Choosing moments to bound the energy of a seven-site cluster with 14 bonds in the Hubbard model

The seven sites have one orbital each, and the 14 bonds are 1–2–3–4–5–6, 1–3, 1–4, 1–5, 1–6, 2–4, 2–5, 3–5, 3–7 and 4–7. The Hamiltonian is H = −t Σ hᵢⱼ + Σ εᵢnᵢ + U Σ nᵢ↑nᵢ↓, where hᵢⱼ = Σσ (c†ᵢσ cⱼσ + h.c.) hops along a bond. Here t = −1 and U = 2, so energies are in units of |t|. The site energy εᵢ is −3 on site 2, and 0 elsewhere.

E₀ is the lowest energy of this finite lattice model with four electrons. Which of nine families of constraints raise a lower bound on it most cheaply?

Bounds are rounded outwards (lower ones down, upper ones up), and in the table of candidates, shares between 1.5% and 2% are rounded down. Unless stated otherwise, gaps and percentages come from the printed numbers.

The one-electron levels are −3.655, −2, −1 (twice), −0.404, 1 and 4.059, so four free electrons close a shell below a gap of 1.000, at a total of −11.31. With the interaction, the best determinant found gives E₀ ≤ −9.40466, and a Lanczos vector of spin 0 over 441 determinants gives E₀ ≤ −9.57844. Their difference, 0.17378, serves as the correlation energy.

A ground state makes the matrix ⟨A†B⟩ positive semidefinite for A, B in any list of operators, and has ⟨A†(Σnᵢ − 4)⟩ = 0, so the least ⟨H⟩ under these conditions is a lower bound. The first list has 1, cᵢσ, nᵢ, nᵢ↑nᵢ↓, cᵢ↑cᵢ↓, the spins Sᵢ and their adjoints. Averaging over spin rotations and the eight permutations of the sites that preserve H leaves 52 unknown moments, and the bound is −10.00001. No state has the optimal moments found. They make site 1 empty, single and double with probabilities p₀ = 0.576, p₁ = 0.424 and p₂ = 0.000, for which Cauchy–Schwarz limits √(⟨h₁₂⟩² + ⟨h₁₃⟩² + ⟨h₁₄⟩² + ⟨h₁₅⟩² + ⟨h₁₆⟩²) to √(8p₁)(√p₀ + √p₂) = 1.40, yet they have √(0.727² + 0.485² + 0.485² + 0.849² + 0.848²) = 1.56.

At site 2 the equations of motion are
  [c₂↑, H] = −3c₂↑ + c₁↑ + c₃↑ + c₄↑ + c₅↑ + 2n₂↓c₂↑,
  [n₂↓c₂↑, H] = −n₂↓c₂↑ + (n₂↓c₁↑ − S⁻₂c₁↓ + c†₁↓c₂↑c₂↓) + (n₂↓c₃↑ − S⁻₂c₃↓ + c†₃↓c₂↑c₂↓) + (n₂↓c₄↑ − S⁻₂c₄↓ + c†₄↓c₂↑c₂↓) + (n₂↓c₅↑ − S⁻₂c₅↓ + c†₅↓c₂↑c₂↓).
They suggest some of these nine candidates, each taken together with adjoints, spin-rotated images and i ↔ j:
- Hubbard operators: nᵢ↓cᵢ↑ on the 7 sites
- bond hops: c†ᵢσ cⱼσ′ on the 14 bonds
- spin-dressed electrons: Sᶻᵢcⱼ↑ + S⁻ᵢcⱼ↓ on the 14 bonds
- charge-dressed electrons: nᵢcⱼ↑ on the 14 bonds
- spin-3/2 operators: S⁺ᵢcⱼ↓ on the 14 bonds
- spin-dressed Hubbard operators: Sᶻᵢ(nⱼ↓ − ½)cⱼ↑ + S⁻ᵢ(nⱼ↑ − ½)cⱼ↓ on the 14 bonds
- distant spin dressings: Sᶻᵢcₖ↑ + S⁻ᵢcₖ↓ on the 6 pairs i, k two bonds apart
- three-site operators: the spin-½ parts of c†cc, one factor per site, on the 24 connected triples
- three-site density matrices: ρ ⪰ 0 on the 24 connected triples

Each round tries every candidate left. The table gives the share of the remaining gap that it closes, and in brackets the moments that it adds. Of those that close at least 2% and a third of the round's largest share, the best per added moment is kept. A row ends when its family is kept. We stop after four rounds. Figures for sets whose bounds aren't printed use unrounded values.

candidate | round 1 | round 2 | round 3 | round 4
Hubbard operators | 84% (18)
bond hops | 84% (87) | 24% (81) | 10% (59) | 8% (45)
spin-dressed electrons | 0% (91) | 73% (94) | 73% (127)
charge-dressed electrons | 1.6% (84) | 80% (87)
spin-3/2 operators | 0% (84) | 0% (76) | 0% (66) | 5% (13)
spin-dressed Hubbard operators | 0% (99) | 45% (94) | 24% (169) | 23% (192)
distant spin dressings | 0% (36) | 21% (44) | 25% (87) | 58% (96)
three-site operators | 14% (566) | 79% (664) | 80% (697) | 99% (621)
three-site density matrices | 65% (320) | 49% (304) | 43% (250) | 15% (198)

round | added | moments | largest block | seconds for the kept set | E₀ ≥ | gap/correlation energy
1 | Hubbard operators | 70 | 6 | 0.04 | −9.64444 | 38%
2 | charge-dressed electrons | 157 | 13 | 0.1 | −9.59174 | 7.7%
3 | spin-dressed electrons | 284 | 20 | 0.3 | −9.58207 | 2.1%
4 | distant spin dressings | 380 | 24 | 0.5 | −9.57995 | 0.87%

The charge-dressed electrons work together with the Hubbard operators: they raise the bound by 0.007 in round 1, but by 0.05270 in round 2. Once the Hubbard operators are in, the gain from bond hops falls from 0.356 to 0.016. Leaving one family out of the final set multiplies its gap by 123 (Hubbard operators), 4.7 (charge-dressed electrons), 6.7 (spin-dressed electrons) and 2.4 (distant spin dressings).

Here are some uncertified moments of the optima found, beside the symmetry-averaged trial state's. Spin correlations are left out where the energy needn't fix them yet.

moment | round 1 | round 2 | round 4 | trial state
⟨n₁⟩ | 0.420 | 0.414 | 0.415 | 0.415
⟨n₂⟩ | 1.572 | 1.596 | 1.597 | 1.598
⟨n₆⟩ | 0.374 | 0.373 | 0.371 | 0.370
⟨n₁↑n₁↓⟩ | 0.012 | 0.015 | 0.015 | 0.016
⟨n₂↑n₂↓⟩ | 0.593 | 0.620 | 0.624 | 0.626
⟨n₆↑n₆↓⟩ | 0.009 | 0.017 | 0.019 | 0.019
⟨h₁₂⟩ | −0.685 | −0.685 | −0.682 | −0.681
⟨h₁₃⟩ | −0.481 | −0.491 | −0.498 | −0.499
⟨h₁₅⟩ | 0.726 | 0.748 | 0.754 | 0.755
⟨h₁₆⟩ | −0.759 | −0.756 | −0.757 | −0.757
⟨S₁·S₂⟩ | – | – | −0.048 | −0.048
⟨S₁·S₃⟩ | – | – | −0.024 | −0.024
⟨S₁·S₅⟩ | – | – | −0.103 | −0.103
⟨S₁·S₆⟩ | – | – | −0.059 | −0.059

The mean occupations per one-electron orbital, each rounded on its own, are:

level | round 1 | round 2 | round 4 | trial state
−3.655 | 1.935 | 1.950 | 1.949 | 1.949
−2.000 | 1.890 | 1.909 | 1.921 | 1.922
−1.000 | 0.057 | 0.040 | 0.038 | 0.038
−0.404 | 0.056 | 0.052 | 0.043 | 0.043
1.000 | 0.000 | 0.002 | 0.004 | 0.004
4.059 | 0.005 | 0.006 | 0.006 | 0.006

With the multipliers checked in interval arithmetic, the families kept give −9.57995 ≤ E₀ ≤ −9.57844. For other values of U, here is the bracket with the first list and Hubbard operators, and the share of it that one more family closes.

U | −8 | −2 | 1 | 4 | 8 | 16
E₀ ≤ | −23.783 | −13.629 | −10.377 | −8.477 | −7.776 | −7.654
E₀ ≥ | −24.193 | −13.817 | −10.397 | −8.766 | −8.582 | −8.518
bond hops | 45% | 57% | 33% | 19% | 27% | 26%
spin-dressed electrons | 42% | 49% | 72% | 77% | 57% | 57%
charge-dressed electrons | 85% | 79% | 80% | 37% | 21% | 21%
spin-3/2 operators | 0% | 0% | 0% | 0% | 0% | 0%
spin-dressed Hubbard operators | 17% | 44% | 45% | 42% | 38% | 44%
distant spin dressings | 1% | 12% | 20% | 14% | 14% | 14%
three-site operators | 11% | 32% | 84% | 46% | 17% | 16%
three-site density matrices | 84% | 69% | 47% | 41% | 34% | 29%